Delsarte–Yudin bounds for 113 particles on the sphere S² with the logarithmic repulsion −ln r

N = 113 classical particles lie on the unit sphere in ℝ³, and r is the chord between two. The energy E sums −ln r over all 6328 pairs, and E₀ is its minimum.

Bounds are rounded outwards (lower ones down, upper ones up). Gaps come from the printed bounds, and shares of the gap are rounded so that they add up.

With t = x·y = 1 − r²/2, a pair has f(t) = −½ ln(2 − 2t). The zonal polynomials of S² are P₁ = t, P₂ = (3t² − 1)/2, P₃ = (5t³ − 3t)/2, P₄ = (35t⁴ − 30t² + 3)/8, P₅ = (63t⁵ − 70t³ + 15t)/8, P₆ = (231t⁶ − 315t⁴ + 105t² − 5)/16, P₇ = (429t⁷ − 693t⁵ + 315t³ − 35t)/16, … By the addition theorem, each structure factor S_k = 1 + (2/113) Σ_pairs P_k(t) is a sum of squares. For h = Σ c_k P_k,
E = 6384.5 c₀ − 56.5 h(1) + Σ_pairs (f − h) + 56.5 Σ_(k≥1) c_k S_k,
so E₀ ≥ 6384.5 c₀ − 56.5 h(1) if h ≤ f and c₁, c₂, … ≥ 0.

Where should h touch f? The uniform moments are ⟨t^j⟩ = 0, 1/3, 0, 1/5, 0, 1/7, 0, 1/9, 0, … If S₁ to S_m vanished, a particle's 112 partners would have Σ t^j = 113⟨t^j⟩ − 1 = −1, 110/3, −1, 108/5, −1, 106/7, −1, 104/9, −1, … up to j = m. Rule m, the Gauss or Radau quadrature for these sums, puts w partners at each root t of a polynomial. As f's derivatives are nonnegative, its Hermite interpolant there is an h ≤ f. Each has c_k ≥ 0, and proves E₀ ≥ 56.5 Σ w f. The last column is the rule's own 1 + Σ w P_(m+1)(t), which no real configuration can make negative. The table skips some m, and its entries are calculated from the unrounded t and w.
m | polynomial | t (w) | f(t) | lower bound | S_(m+1)
1 | 112t + 1 | −0.009 (112) | −0.3510 | −2222 | −55
2 | (t + 1)(333t − 107) | −1 (27.99), 0.321 (84.01) | −0.6931, −0.1528 | −1822 | −61
3 | 327t² + 6t − 107 | −0.581 (55.98), 0.563 (56.02) | −0.5757, 0.06726 | −1608 | −42
4 | (t + 1)(535t² − 202t − 107) | −1 (12.44), −0.297 (57.36), 0.674 (42.2) | −0.6931, −0.4765, 0.2142 | −1521 | −45
6 | (t + 1)(3535t³ − 1395t² − 1515t + 279) | −1 (6.99), −0.580 (36.78), 0.169 (43.43), 0.805 (24.8) | −0.6931, −0.5752, −0.2539, 0.4712 | −1432.0 | −36
7 | 3395t⁴ + 140t³ − 2850t² − 60t + 279 | −0.863 (19.44), −0.347 (36.46), 0.326 (36.47), 0.843 (19.63) | −0.6576, −0.4955, −0.1494, 0.5779 | −1410.1 | −30
13 | degree 7 | −0.950 (7.19), −0.746 (15.53), −0.416 (21.2), −0.017 (23.22), 0.382 (21.25), 0.714 (15.69), 0.924 (7.92) | −0.6805, −0.6252, −0.5205, −0.3551, −0.1058, 0.2787, 0.9426 | −1372.57 | −20
18 | degree 10 | −1 (1.05), −0.933 (6.32), …, 0.574 (13.83), 0.789 (10.37), 0.936 (6.04) | −0.6931, −0.6760, …, 0.07985, 0.4324, 1.025 | −1369.827 | −3.1
19 | degree 10 | −0.981 (2.77), −0.897 (6.71), …, 0.577 (13.65), 0.790 (10.3), 0.936 (6.03) | −0.6884, −0.6668, …, 0.08326, 0.4342, 1.026 | −1369.816 | 13
At m = 20, the rule has a root outside (−1, 1). Rule 19 has S₂₁ = 16, S₂₂ = −13, S₂₃ = −1.4, S₂₄ = 0.85, S₂₅ = −1.7.

For an explicit h of degree 6, round the nodes to −1, −0.6, −0.6, 0.2, 0.2, 0.8, 0.8 (doubled where h is tangent). Calculated unrounded and shown to 5 decimals, f's divided differences are
order 0: −0.69315, −0.58158, −0.58158, −0.235, −0.235, 0.45815, 0.45815
order 1: 0.27893, 0.3125, 0.43322, 0.625, 1.15525, 2.5
order 2: 0.08393, 0.1509, 0.23973, 0.88374, 2.24126
order 3: 0.05581, 0.11104, 0.46001, 2.26253
order 4: 0.04603, 0.24926, 1.28751
order 5: 0.11291, 0.74161
order 6: 0.34928
h = −0.69315 + 0.27893(t + 1) + 0.08393(t + 1)(t + 0.6) + 0.05581(t + 1)(t + 0.6)² + 0.04603(t + 1)(t + 0.6)²(t − 0.2) + 0.11291(t + 1)(t + 0.6)²(t − 0.2)² + 0.34928(t + 1)(t + 0.6)²(t − 0.2)²(t − 0.8)
= −0.34948 + 0.5211t + 0.25906t² − 0.0335t³ − 0.00222t⁴ + 0.46219t⁵ + 0.34928t⁶
= −0.21368 + 0.69908 P₁ + 0.33776 P₂ + 0.19202 P₃ + 0.10836 P₄ + 0.05869 P₅ + 0.02419 P₆.
Here f − h = (t + 1)(t + 0.6)²(t − 0.2)²(t − 0.8)² f⁽⁷⁾(ξ)/5040 ≥ 0, h(1) = 1.20642 and E₀ ≥ −1433.

Rule 19 violates S₂₂ ≥ 0. Linear programs go further, with h ≤ f proved in interval arithmetic.
degree | k > 19 held at S_k ≈ 0 | nearest shells t (w) with w ≥ 0.01, uncertified | lower bound | next S_k ≤ −0.002 (k ≤ 48) | seconds
22 | 22 | 0.577 (13.6), 0.79 (10.28), 0.936 (6.03) | −1369.815 | S₂₃ = −13 | 0.1
23 | 22, 23 | 0.579 (13.45), 0.791 (10.25), 0.936 (6.02) | −1369.811 | S₂₄ = −12 | 0.2
24 | 22, 23, 24 | 0.584 (12.92), 0.791 (10.16), 0.936 (6.01) | −1369.804 | S₂₅ = −7.2 | 0.1
25 | 21, 22, 23, 24, 25 | 0.592 (11.85), 0.792 (10.05), 0.936 (6) | −1369.798 | S₂₆ = −8.5 | 0.2
48 | 21, 22, 23, 24, 25, 26, 27, 28, 29, 30, 31, 32, 33, 36, 37, 38, 39, 42, 43, 44, 45, 46, 47, 48 | 0.754 (5.51), 0.814 (5.59), 0.937 (5.87) | −1369.738 | – | 0.5

The best of 1000 numerical descents has, numerically, the point group D3, 20 kinds of site and the Delaunay coordinations 5 (×12), 6 (×101), with t from −1 to 0.946. Its verified energy gives −1369.738 ≤ E₀ ≤ −1369.541. Random positions average −1222.2, so the correlation energy (the amount that the upper bound saves) is 147.3. Relative to the correlation energy, the gap is 579% at degree 1, 307% at 2, 162% at 3, 103% at 4, 42% at 6, 28% at 7, 2.1% at 13, 0.19% at 18, 0.19% at 19, 0.19% at 22, 0.18% at 23, 0.18% at 24, 0.17% at 25 and 0.13% at 48.

Of the remaining gap of 0.197, Σ (f − h) supplies 44.8% (all shares are uncertified, and from unrounded values). Here the trial's pairs are assigned to the relaxed optimum's nearest shell in t, for the first 7 of 22:
r | partners, relaxed | partners, trial | share of gap
0.356 | 5.87 | 5.89 | 41.6%
0.610 | 5.59 | 6 | 2.6%
0.701 | 5.51 | 5.26 | 0.3%
0.912 | 10.2 | 10.3 | 0.3%
1.023 | 4.95 | 5.36 | under 0.1%
1.168 | 6.19 | 4.41 | under 0.1%
1.207 | 7.29 | 8.71 | under 0.1%
The S_k supply 55.2%, with 27.1% from those that the next table leaves out. Forbidding P_k at degree 48 adds the last column to the relative gap. A 0 means zero within the solvers' tolerance.
k | c_k | relaxed S_k | trial S_k | share of gap | loss
1 | 0.737 | 0 | 0 | 0% | 1600%
2 | 0.395 | 0 | 5.6×10⁻⁷ | under 0.1% | 485%
14 | 0.00660 | 0 | 0.028 | 5.3% | 1.6%
16 | 0.00195 | 0 | 0.13 | 7.2% | 0.47%
17 | 0.000819 | 0 | 0.078 | 1.8% | 0.21%
18 | 0.000226 | 0 | 0.38 | 2.5% | 0.030%
19 | 0 | 4.3 | 7.6 | 0% | 0
20 | 0 | 12 | 5.9 | 0% | 0
21 | 0.000113 | 0 | 0.54 | 1.8% | 0.0090%
22 | 0.000258 | 0 | 1.3 | 9.5% | 0.029%

No slack term can exceed the gap, so a ground state has every r ≥ 0.15 (by interval bounds on the last f − h; the trial's least is 0.330) and S₁ ≤ 0.197/(56.5c₁) ≤ 0.0048, or |Σx| ≤ 0.74.